Quantum bond vibrations in a C₈H₆⁻ skeleton with two four-membered rings

In a Su–Schrieffer–Heeger model without Coulomb terms, 9 π electrons in all, each of spin ½, move on 8 carbon atoms, bonded along 1–2–3–4–5–6–7–4, 3–8–5. The one-electron matrix h has −t on each of the 9 bonds, and each t is the coordinate of its own untruncated oscillator, with the potential (t − 1)²/κ and the quantum ω. In units of an unstrained bond's hopping, κ = 1 and ω = 0.05. Enclose the ground energy E, counted from the free oscillators' zero-point energy.

Bounds are rounded outwards (lower ones down, upper ones up), and both terms of a bond's energy are rounded so as to lower it. The tables' gaps come from the printed numbers.

At t = 1, det(x + h) = x⁸ − 9x⁶ + 19x⁴ − 10x² + 1. The occupied Hückel levels are −2.487, −1.446, −0.770, −0.361, 0.361, the last singly, which before rounding give −9.768. A Lewis structure that doubles 1–2, 3–8, 4–7, at t = 2, gives E ≤ −3·3 = −9.

At any geometry the electrons' energy is at least −tr|X| + μ, with X = h − μ, and tr|X| ≤ tr(A + XA⁻¹X)/2 for every matrix A > 0. That is quadratic in the t's, so H lies above a set of softened harmonic oscillators. For μ = 0 and a diagonal A, each atom adds −A/2. A bond gains −ct², with c the mean of 1/A on its two atoms, and its ground energy is −c/(1 − κc) + (ω/2)(√(1 − κc) − 1).
A = 2.5, as in McClelland's bound, gives E ≥ −8·1.25 − 9(0.6667 + 0.0057) = −16.0516. Better, take A = 1.9 on the one atom with one bond, 2.4 on the four atoms with two bonds and 2.8 on the three atoms with three bonds:
one bond of type 1–2: c = 215/456, 1 − κc = 241/456, energy −0.8922 − 0.0069
one bond of type 2–2: c = 5/12, 1 − κc = 7/12, energy −0.7143 − 0.006
five bonds of type 2–3: c = 65/168, 1 − κc = 103/168, energy −0.6311 − 0.0055
two bonds of type 3–3: c = 5/14, 1 − κc = 9/14, energy −0.5556 − 0.005
So E ≥ −(1·1.9 + 4·2.4 + 3·2.8)/2 − 1·0.8991 − 1·0.7203 − 5·0.6366 − 2·0.5606 = −15.8736.

From above, relaxing the bonds to t = 1 + κp, with p the bond order, moves the levels to −3.70, −2.35, −1.40, −0.72, 0.72, at an elastic cost of 2.947. From the unrounded levels, that determinant gives E ≤ −12.666, and mixing in states with one phonon and one electron–hole pair gives E ≤ −12.691 (20 ms). The tables give upper minus lower bound relative to the upper bound's gain over Hückel, here 2.923. The choice A = |X|, with μ at the Fermi level, makes the inequality exact at one geometry, but here μ lies on the half-filled level, so |X| is singular. The first two rows are worked above, and the last bound is a separate certificate with a full matrix A.
A | E ≥ | gap
a number | −16.0516 | 115%
by number of bonds | −15.8736 | 109%
optimized (0.2 s) | −13.108 | 14%

The optimized A leaves frequencies of 0.03, 0.33, 0.43, 0.51, 0.56, 0.58, 0.67, 0.74, 0.80 times ω. Against the determinant it loses 0.442, 75% of that in the potential's minimum and 25% in zero-point energy, while the phonon admixture gains 0.025. Uncertified:
bonds | relaxed t | mean t in the lower bound
1–2 | 1.87 | 1.89
2–3 | 1.43 | 1.41
3–4 | 1.47 | 1.45
3–8 | 1.55 | 1.57
4–5 | 1.15 | 1.20
4–7 | 1.58 | 1.53
5–6 | 1.46 | 1.46
5–8 | 1.68 | 1.60
6–7 | 1.67 | 1.67

one change | range of relaxed t | E ≥, optimized A | E ≤ | gap
ω = 0.03 | as above | −13.065 | −12.681 | 13%
ω = 0.3 | as above | −13.620 | −12.792 | 27%
ω = 0.5 | as above | −13.981 | −12.856 | 36%
ω = 1 | as above | −14.769 | −12.982 | 56%
κ = 0.1 | 1.02 to 1.08 | −10.122 | −10.056 | 23%
κ = 0.2 | 1.05 to 1.17 | −10.447 | −10.346 | 17%
κ = 0.3 | 1.07 to 1.25 | −10.771 | −10.636 | 16%
κ = 1.2 | 1.16 to 2.05 | −13.798 | −13.285 | 15%
κ = 1.5 | 1.16 to 2.32 | −14.850 | −14.181 | 15%